Frustration among eleven commuting Pauli strings on six qubits

Each site has a spin ½ with Pauli matrices X, Y, Z, and a string is a product of these. Using the relations among its commuting terms, find the lowest eigenvalue E₀ of
  (a) H = 2X₂Y₃ − 2Z₁X₂Z₅ − 3Y₁X₄Y₅ − Z₁Y₄Y₆ − 3X₁X₅X₆ − 2X₂X₄X₆ − Y₃X₄X₆ + 3Z₄Z₅Z₆ − 3X₁Y₂X₃Z₄ − 2X₁X₂X₄X₅ + Z₁X₄Z₅X₆
  (b) H = −2X₂Y₃ − 2Z₁X₂X₅ − 4Z₁Y₄Y₆ − 2X₁Z₅X₆ + 4X₂X₄X₆ − 3Y₃X₄X₆ − 3Z₄X₅Z₆ − 2Y₁Y₂Z₃Z₆ − 2X₁X₂X₄Z₅ − 4Y₁Y₄Z₅Z₆ − 4Y₃Y₄X₅Y₆
  (c) H = 3Z₂Z₃ − 2X₁Z₃Z₅ + Y₁Z₄Y₅ − 3X₁Y₄X₆ − 3Z₁X₅Z₆ − Z₃Z₄Z₆ − X₄Z₅Y₆ − Z₁Y₂Y₃X₄ − 2Y₁X₂Y₃Y₆ − 2Z₁Z₂Z₄X₅ − 2Z₂Y₄Z₅X₆
  (d) H = −X₂X₃ − X₂Z₄X₆ + X₃Z₄X₆ − X₄Z₅Z₆ + X₁Z₂Y₃Z₆ − X₁X₂Y₅X₆ + Y₁X₃Z₄X₅ − Z₁X₃X₄Z₆ − X₁X₃Y₅X₆ − X₂Y₄Z₅Y₆ − X₃Y₄Z₅Y₆

(a) Give each string the sign that H favours: g₁ = −X₂Y₃, g₂ = Z₁X₂Z₅, g₃ = Y₁X₄Y₅, g₄ = Z₁Y₄Y₆, g₅ = X₁X₅X₆, g₆ = X₂X₄X₆, g₇ = Y₃X₄X₆, g₈ = −Z₄Z₅Z₆, g₉ = X₁Y₂X₃Z₄, g₁₀ = X₁X₂X₄X₅, g₁₁ = −Z₁X₄Z₅X₆. With the projectors uₖ = (1 − gₖ)/2,
  H = −23 + 4u₁ + 4u₂ + 6u₃ + 2u₄ + 6u₅ + 4u₆ + 2u₇ + 6u₈ + 6u₉ + 4u₁₀ + 2u₁₁.

Where a product is −1, at least one factor is −1. Among the frustrated products are
  g₁g₆g₇ = (−Y₃X₄X₆)(Y₃X₄X₆) = −1, so u₁ + u₆ + u₇ ≥ 1
  g₂g₃g₁₀ = (−X₁X₂X₄X₅)(X₁X₂X₄X₅) = −1, so u₂ + u₃ + u₁₀ ≥ 1
  g₄g₈g₁₁ = (Z₁X₄Z₅X₆)(−Z₁X₄Z₅X₆) = −1, so u₄ + u₈ + u₁₁ ≥ 1
With weights 2, 4 and 2 they add up to 2u₁ + 4u₂ + 4u₃ + 2u₄ + 2u₆ + 2u₇ + 2u₈ + 4u₁₀ + 2u₁₁ ≥ 8. No coefficient exceeds H's, so E₀ ≥ −23 + 8 = −15.

The strings g₁, g₂, g₃, g₄, g₅ and g₉ are independent, so some state has g₁ = g₃ = g₅ = g₉ = 1, g₂ = g₄ = −1. In it
  g₆ = −g₂g₃g₅ = 1
  g₇ = g₁g₂g₃g₅ = −1
  g₈ = −g₃g₄g₅ = 1
  g₁₀ = −g₂g₃ = 1
  g₁₁ = g₃g₅ = 1
It pays for g₂, g₄ and g₇, and has energy −23 + 4 + 2 + 2 = −15. The bounds meet, so E₀ = −15.

(b) Let g₁ = X₂Y₃, g₂ = Z₁X₂X₅, g₃ = Z₁Y₄Y₆, g₄ = X₁Z₅X₆, g₅ = −X₂X₄X₆, g₆ = Y₃X₄X₆, g₇ = Z₄X₅Z₆, g₈ = Y₁Y₂Z₃Z₆, g₉ = X₁X₂X₄Z₅, g₁₀ = Y₁Y₄Z₅Z₆, g₁₁ = Y₃Y₄X₅Y₆. Then
  H = −32 + 4u₁ + 4u₂ + 8u₃ + 4u₄ + 8u₅ + 6u₆ + 6u₇ + 4u₈ + 4u₉ + 8u₁₀ + 8u₁₁.

Among the frustrated products are
  g₁g₅g₆ = (−Y₃X₄X₆)(Y₃X₄X₆) = −1, so u₁ + u₅ + u₆ ≥ 1
  g₄g₅g₉ = (−X₁X₂X₄Z₅)(X₁X₂X₄Z₅) = −1, so u₄ + u₅ + u₉ ≥ 1
  g₆g₇g₁₁ = (−Y₃Y₄X₅Y₆)(Y₃Y₄X₅Y₆) = −1, so u₆ + u₇ + u₁₁ ≥ 1
With weights 4, 4 and 2 they add up to 4u₁ + 4u₄ + 8u₅ + 6u₆ + 2u₇ + 4u₉ + 2u₁₁ ≥ 10, so E₀ ≥ −32 + 10 = −22.

The strings g₁, g₂, g₃, g₄, g₅ and g₈ are independent, so some state has g₁ = g₂ = g₃ = g₄ = g₅ = g₈ = 1. In it
  g₆ = −g₁g₅ = −1
  g₇ = g₂g₃g₅ = 1
  g₉ = −g₄g₅ = −1
  g₁₀ = g₃g₄ = 1
  g₁₁ = g₁g₂g₃ = 1
It pays for g₆ and g₉, and has energy −32 + 6 + 4 = −22. The bounds meet, so E₀ = −22.

(c) Let g₁ = −Z₂Z₃, g₂ = X₁Z₃Z₅, g₃ = −Y₁Z₄Y₅, g₄ = X₁Y₄X₆, g₅ = Z₁X₅Z₆, g₆ = Z₃Z₄Z₆, g₇ = X₄Z₅Y₆, g₈ = Z₁Y₂Y₃X₄, g₉ = Y₁X₂Y₃Y₆, g₁₀ = Z₁Z₂Z₄X₅, g₁₁ = Z₂Y₄Z₅X₆. Then
  H = −21 + 6u₁ + 4u₂ + 2u₃ + 6u₄ + 6u₅ + 2u₆ + 2u₇ + 2u₈ + 4u₉ + 4u₁₀ + 4u₁₁.

Among the frustrated products are
  g₁g₂g₄g₁₁ = (−X₁Z₂Z₅)(X₁Y₄X₆)(Z₂Y₄Z₅X₆) = (−Z₂Y₄Z₅X₆)(Z₂Y₄Z₅X₆) = −1, so u₁ + u₂ + u₄ + u₁₁ ≥ 1
  g₁g₅g₆g₁₀ = (−Z₁Z₂Z₃X₅Z₆)(Z₃Z₄Z₆)(Z₁Z₂Z₄X₅) = (−Z₁Z₂Z₄X₅)(Z₁Z₂Z₄X₅) = −1, so u₁ + u₅ + u₆ + u₁₀ ≥ 1
  g₃g₄g₅g₇ = (Z₁X₄Y₅X₆)(Z₁X₅Z₆)(X₄Z₅Y₆) = (−X₄Z₅Y₆)(X₄Z₅Y₆) = −1, so u₃ + u₄ + u₅ + u₇ ≥ 1
With weights 4, 2 and 2 they add up to 6u₁ + 4u₂ + 2u₃ + 6u₄ + 4u₅ + 2u₆ + 2u₇ + 2u₁₀ + 4u₁₁ ≥ 8, so E₀ ≥ −21 + 8 = −13.

The strings g₁, g₂, g₃, g₄, g₅ and g₈ are independent, so some state has g₁ = g₂ = g₃ = g₅ = g₈ = 1, g₄ = −1. In it
  g₆ = −g₂g₃g₅ = −1
  g₇ = −g₃g₄g₅ = 1
  g₉ = −g₁g₂g₃g₄g₅g₈ = 1
  g₁₀ = g₁g₂g₃ = 1
  g₁₁ = −g₁g₂g₄ = 1
It pays for g₄ and g₆, and has energy −21 + 6 + 2 = −13. The bounds meet, so E₀ = −13.

(d) Let g₁ = X₂X₃, g₂ = X₂Z₄X₆, g₃ = −X₃Z₄X₆, g₄ = X₄Z₅Z₆, g₅ = −X₁Z₂Y₃Z₆, g₆ = X₁X₂Y₅X₆, g₇ = −Y₁X₃Z₄X₅, g₈ = Z₁X₃X₄Z₆, g₉ = X₁X₃Y₅X₆, g₁₀ = X₂Y₄Z₅Y₆, g₁₁ = X₃Y₄Z₅Y₆. Then
  H = −11 + 2u₁ + 2u₂ + 2u₃ + 2u₄ + 2u₅ + 2u₆ + 2u₇ + 2u₈ + 2u₉ + 2u₁₀ + 2u₁₁.

Among the frustrated products are
  g₁g₂g₃ = (X₃Z₄X₆)(−X₃Z₄X₆) = −1, so u₁ + u₂ + u₃ ≥ 1
  g₇g₈g₉g₁₁ = (X₁Y₄X₅Z₆)(X₁X₃Y₅X₆)(X₃Y₄Z₅Y₆) = (−X₃Y₄Z₅Y₆)(X₃Y₄Z₅Y₆) = −1, so u₇ + u₈ + u₉ + u₁₁ ≥ 1
With weights 2 and 2 they add up to 2u₁ + 2u₂ + 2u₃ + 2u₇ + 2u₈ + 2u₉ + 2u₁₁ ≥ 4, so E₀ ≥ −11 + 4 = −7.

The strings g₁, g₂, g₄, g₅, g₆ and g₇ are independent, so some state has g₁ = g₂ = g₄ = g₅ = g₆ = g₇ = 1. In it
  g₃ = −g₁g₂ = −1
  g₈ = −g₂g₄g₆g₇ = −1
  g₉ = g₁g₆ = 1
  g₁₀ = g₂g₄ = 1
  g₁₁ = g₁g₂g₄ = 1
It pays for g₃ and g₈, and has energy −11 + 2 + 2 = −7. The bounds meet, so E₀ = −7.